Extinction rate of an epidemic with a latent stage

Each site of an infinite chain is empty (0) or holds a particle (exposed, E, or infectious, I). Strings of adjacent sites change as follows:
I → 0 at rate 1
E → I at rate 1.5
I0 → IE and 0I → EI at rate 0.25 each
E0 → 0E and 0E → E0 at rate 0.5 each
IE → II and EI → II at rate 0.25 each
Bound the gap α above the empty state: the supremum of the rates at which the mean particle number decays exponentially from every finite start.

Bounds are rounded outwards (lower ones down, upper ones up). Percentages come from the printed bounds.

Let [w] count the occurrences of a pattern w, with * for any site, and let a prime denote the expected rate of change. Empty sites can be eliminated, as in [E0] = [E] − [EE] − [EI]. Then
[E]′ = −1.5[E] + 0.5[I] − 0.5[EI] − 0.5[IE] − 0.5[II]
[I]′ = 1.5[E] − [I] + 0.25[EI] + 0.25[IE]
[EE]′ = −4[EE] + [E*E] + 0.25[E*I] − [EIE] − 0.25[EII] + 0.25[I*E] − 0.25[IIE]
[EI]′ = 0.25[I] + 1.5[EE] − 3.5[EI] − 0.25[II] + 0.5[E*I] + 0.25[EEI] − 0.5[EII] + 0.25[I*I] − 0.25[III]
[IE]′ = 0.25[I] + 1.5[EE] − 3.5[IE] − 0.25[II] + 0.5[I*E] + 0.25[I*I] + 0.25[IEE] − 0.5[IIE] − 0.25[III]
[II]′ = 1.75[EI] + 1.75[IE] − 2[II] + 0.5[IEI]

Lower bounds. These equations need not close. It is enough to find a combination F, at least a multiple of the particle number, with F′ ≤ −γF in every finite configuration; then α ≥ γ.
- F = 30[E] + 23[I] has F′ = −10.5[E] − 8[I] − 9.25[EI] − 9.25[IE] − 15[II]. On the configurations E, I, EE, EI, IE, II, −F′/F is 0.35, 0.35, 0.35, 0.52, 0.52, 0.67. In general −F′ − 0.34F = 0.3[E] + 0.18[I] + 9.25[EI] + 9.25[IE] + 15[II] ≥ 0, so α ≥ 0.34.
- F = 50[E] + 35[I] − 10[EE] − 12[EI] − 12[IE] − 12[II] = 38[E] + 23[I] + 12[0E] + 12[0I] + 2[EE] has F′ = −22.5[E] − 16[I] + 4[EE] + 4.75[EI] + 4.75[IE] + 5[II] − 10[E*E] − 8.5[E*I] − 3[EEI] + 10[EIE] + 8.5[EII] − 8.5[I*E] − 6[I*I] − 3[IEE] − 6[IEI] + 8.5[IIE] + 6[III]. On the configurations E, I, EE, EI, IE, II, −F′/F is 0.45, 0.46, 0.46, 0.46, 0.46, 0.47. In general −F′ − 0.45F = 0.25[I] + 0.5[EE] + 0.65[EI] + 0.65[IE] + 0.4[II] + 10[E0E] + 8.5[E0I] + 10[EEE] + 11.5[EEI] + 8.5[I0E] + 6[I0I] + 11.5[IEE] + 12[IEI] ≥ 0, so α ≥ 0.45.

Upper bounds. Ending the process once its particles span more than 2 sites only speeds the decay. The shapes E, I, EE, EI, IE, II then have the generator G = [[−1.5,1.5,0,0,0,0], [0,−1.5,0,0.25,0.25,0], [0,0,−4,1.5,1.5,0], [1,0,0,−3.5,0,1.75], [1,0,0,0,−3.5,1.75], [0,2,0,0,0,−2.5]]. The vector f = (18, 9, 12, 13, 13, 10) has −Gf = (13.5, 7, 9, 10, 10, 7) ≤ 0.778f, so α ≤ 0.778. Widths 1, 2, 3, 5, 7 with f optimized give 1.50, 0.762, 0.602, 0.505, 0.4813 (the last in 2 s).

An F with F′ ≥ −γF likewise gives α ≤ γ. Linear programs over the patterns up to each length, verified in integers, give:
length | α ≥ | α ≤ | seconds
1 | 0.348 | 1.00 | 0.2
2 | 0.458 | 0.611 | 0.2
3 | 0.470 | 0.531 | 0.3
4 | 0.4727 | 0.500 | 0.7
5 | 0.4732 | 0.487 | 12

So 0.4732 ≤ α ≤ 0.4813, a width of 1.7% of the upper bound. Counts of single sites reach 72% of the upper bound.